Weighted clusters for a compass-type model on the diamond-decorated honeycomb lattice, K = (1, 1)

Spins 1/2 with Pauli matrices σ = (X, Y, Z) sit on the infinite honeycomb lattice with every bond replaced by a bonded pair of sites, each joined to both its ends. Its 2D cell has eight sites (A1, A2, B1 to B6), and B4(1,0) is B4 shifted by (1,0) cells. Each cell's 15 bonds form two symmetry classes:
class 1, K₁ = 1: x-bonds A1–B1, A1–B3, A1–B6, A2–B2, A2–B4(1,0), A2–B5(0,1); y-bonds A1–B2, A1–B4, A1–B5, A2–B1(0,1), A2–B3(1,0), A2–B6 (making a connected net)
class 2, K₂ = 1: z-bonds B1–B5, B2–B6, B3–B4 (making dimers)
H = Σ K σᵞᵢσᵞⱼ counts each bond once. Here γ is the bond's own axis. Bound the ground-state energy per site, e.

Bounds are rounded outwards (lower ones down, upper ones up), and a tiny safety margin can shift even round values. Gaps and percentages come from the printed numbers.

Let k₁, k₂ be the means of ⟨σᵞσᵞ⟩ over each class. Then e = 1.5 k₁ + 0.375 k₂. A symmetry that permutes the bonds' axes permutes X, Y and Z with them, by a rotation that includes time reversal if the permutation is odd. A site's half of its bonds splits by axis into anticommuting sums, with norms (1.5, 1.5) at A1 and (0.5, 0.5, 0.5) at B1. Their squares add, so e ≥ −(1/4)√(1.5² + 1.5²) − (3/4)√(0.5² + 0.5² + 0.5²) ≥ −1.1799.

Any state bounds e from above. These repeat a unit along the given cell vectors, perhaps with commuting or disjoint gates on top, so that interval arithmetic can evaluate them on the infinite lattice.
optimized unit | repeated by | e ≤
eight unentangled spins | (1,0) (0,1) | −0.75 + 10⁻⁶
eight spins with 15 commuting gates exp(−iθSᶻSᶻ), one a bond, in local axes | (1,0) (0,1) | −0.9258
one 16-site cluster | (1,0) (1,−2) | −0.9164
one 16-site cluster joined by two 4-site gates | (1,0) (1,−2) | −0.9429

For Anderson's cluster bound, spread one cell's total couplings, 12 for k₁ and 3 for k₂, over the matching terms in a cluster, to make an operator W. Averaged over its symmetry copies, ⟨W⟩ = 8e in the ground state, so e ≥ λ/8 for its lowest eigenvalue λ. The weights can be tuned, and other terms added with weights that cancel over equivalent places, since neither changes that average. These are six of 33 clusters tried with tuned weights, each the best trade-off of bound and simplicity in its size range, except III, picked as a weaker contrast:
I, a triangle: A1, B1, B5
II, B1 with its three neighbours and two further sites: B1, A2(0,−1), B5, A1, B3, B6
III, A1 with its six neighbours: A1, B1, B2, B3, B4, B5, B6
IV, a triangle with four of its five neighbours and two further sites: A1, B1, B5, B2, B3, B4, B6, A2, A2(−1,0)
V, A1 with its six neighbours and three further sites: A1, B1, B2, B3, B4, B5, B6, A2, A2(−1,0), A2(0,−1)
VI, A1 with its six neighbours and five further sites: A1, B1, B5, B2, B4, B3, B6, A2(0,−1), A2, A2(−1,0), B2(0,−1), B4(1,−1)

The table has certified lower bounds on e, with the number of free weights in brackets. The gap is from a row's best bound to the best trial state's energy, relative to that energy's magnitude, 0.9429.
cluster | sites | bonds by class | equal weights | tuned weights | added pair terms | added four-site terms | gap | seconds
I | 3 | 2+1 | −1.1251 | none free | none free | not run | 19% | <0.1
II | 6 | 6+1 | −1.2043 | −1.0819 (4) | −1.0581 (18) | −1.0303 (37) | 9.3% | 0.3
III | 7 | 6+3 | −1.1251 | none free | none free | none free | 19% | <0.1
IV | 9 | 10+3 | −1.0177 | −0.9992 (3) | −0.9954 (17) | not run | 5.6% | 0.3
V | 10 | 12+3 | −1.0064 | −0.9936 (1) | −0.9936 (3) | −0.9897 (6) | 5.0% | 0.6
VI | 12 | 14+3 | −1.0710 | −0.9902 (9) | −0.9838 (81) | not run | 4.3% | 13
On VI, tuned weights close 63% of the gap from −1.0710 and added pair terms 5.0%. The 6 sites of II beat the 7 of III by 0.0948.

Number the sites of VI from 1 to 12. Each row's terms share its weight evenly.
for | terms | equal weight | mean in a ground state of that W | tuned weight
k₁ | 1–2 | 6/7 | −0.664 | 1.4
k₁ | 1–3 | 6/7 | −0.339 | 1.4
k₁ | 1–4, 1–5 | 12/7 | −0.401 | 2.5
k₁ | 1–6, 1–7 | 12/7 | −0.631 | 2.6
k₁ | 2–8 | 6/7 | −0.251 | 0.9
k₁ | 3–8 | 6/7 | −0.740 | 0.8
k₁ | 4–9, 5–10 | 12/7 | −0.683 | 1.1
k₁ | 6–10, 7–9 | 12/7 | −0.506 | 1.2
k₁ | 8–11, 8–12 | 12/7 | −0.966 | 0.1
k₂ | 2–3 | 1 | −0.504 | 1.1
k₂ | 4–7, 5–6 | 2 | −0.446 | 1.9
Equal weights let k₁ be −0.966 on 8–11 but −0.251 on the equivalent 2–8. Tuning gives these two terms the weights 0.050 and 0.90, and both means become −0.557 in a mixture of the tuned W's lowest states. With these rounded weights, interval Cholesky factorization proves W ≥ −7.9253, so e ≥ −0.9907. The table's −0.9902 comes from a separate certificate, with the weights tuned to seven decimals.

That optimum still tells apart operators that the lattice makes equivalent. Added terms equalize the set below, the best of up to four tried, using five of the 72 further free weights.
added terms | mean beforehand | weight
X₂X₆, X₂X₇ | 0.517 | 0.45
Y₃Y₄, Y₃Y₅ | 0.519 | −0.13
X₃X₁₁, X₃X₁₂ | 0.407 | −0.75
Y₄Y₅ | 0.509 | 0.19
X₆X₇ | 0.506 | 0.11
X₁₁X₁₂ | 1.000 | 0.13
The eleven earlier weights are now 1.6, 1.94, 2.68, 2.85, 0.52, 0.69, 0.87, 0.96, −0.11, 1.36, 1.64. With this rounding, W ≥ −7.8717, so e ≥ −0.9840, a gain of 0.0067. The table's −0.9838 comes from a separate certificate, with all 81 free weights tuned to seven decimals.

The best lower bound is the table's entry for VI with added pair terms, whose certificate isn't printed. So −0.9838 ≤ e ≤ −0.9429, which is 0.1929 to 0.2338 below the unentangled state's −0.75. Diagonalizing 16 sites with periods (1,0) (1,−2) gives an uncertified −0.9690.
uncertified mean | optimum of cluster VI | best trial state | difference × coefficient in e
k₁ | −0.5468 | −0.5205 | 0.0395
k₂ | −0.4362 | −0.4324 | 0.0014
The last column adds up to 0.0409, which is cluster VI's gap.

Retuning cluster V, without added terms, at other values of K₂ gives these bounds, beside its uncertified means:
K₂ | e ≥ | k₁ | k₂
0.25 | −0.9183 | −0.61 | −0.11
0.5 | −0.9339 | −0.59 | −0.22
0.75 | −0.9593 | −0.58 | −0.32
1.25 | −1.0356 | −0.54 | −0.49
1.5 | −1.0844 | −0.52 | −0.55
2 | −1.1981 | −0.47 | −0.65
Used as a trial state at another K₂, the original ground state has energy e + (0.375 k₂)(K₂ − 1), which can't be below that row's bound. Since e ≤ −0.9429, K₂ = 2 gives k₂ ≥ (−1.1981 + 0.9429)/0.375 ≥ −0.681 and K₂ = 0.25 gives k₂ ≤ (−0.9183 + 0.9429)/(−0.28125) ≤ −0.087.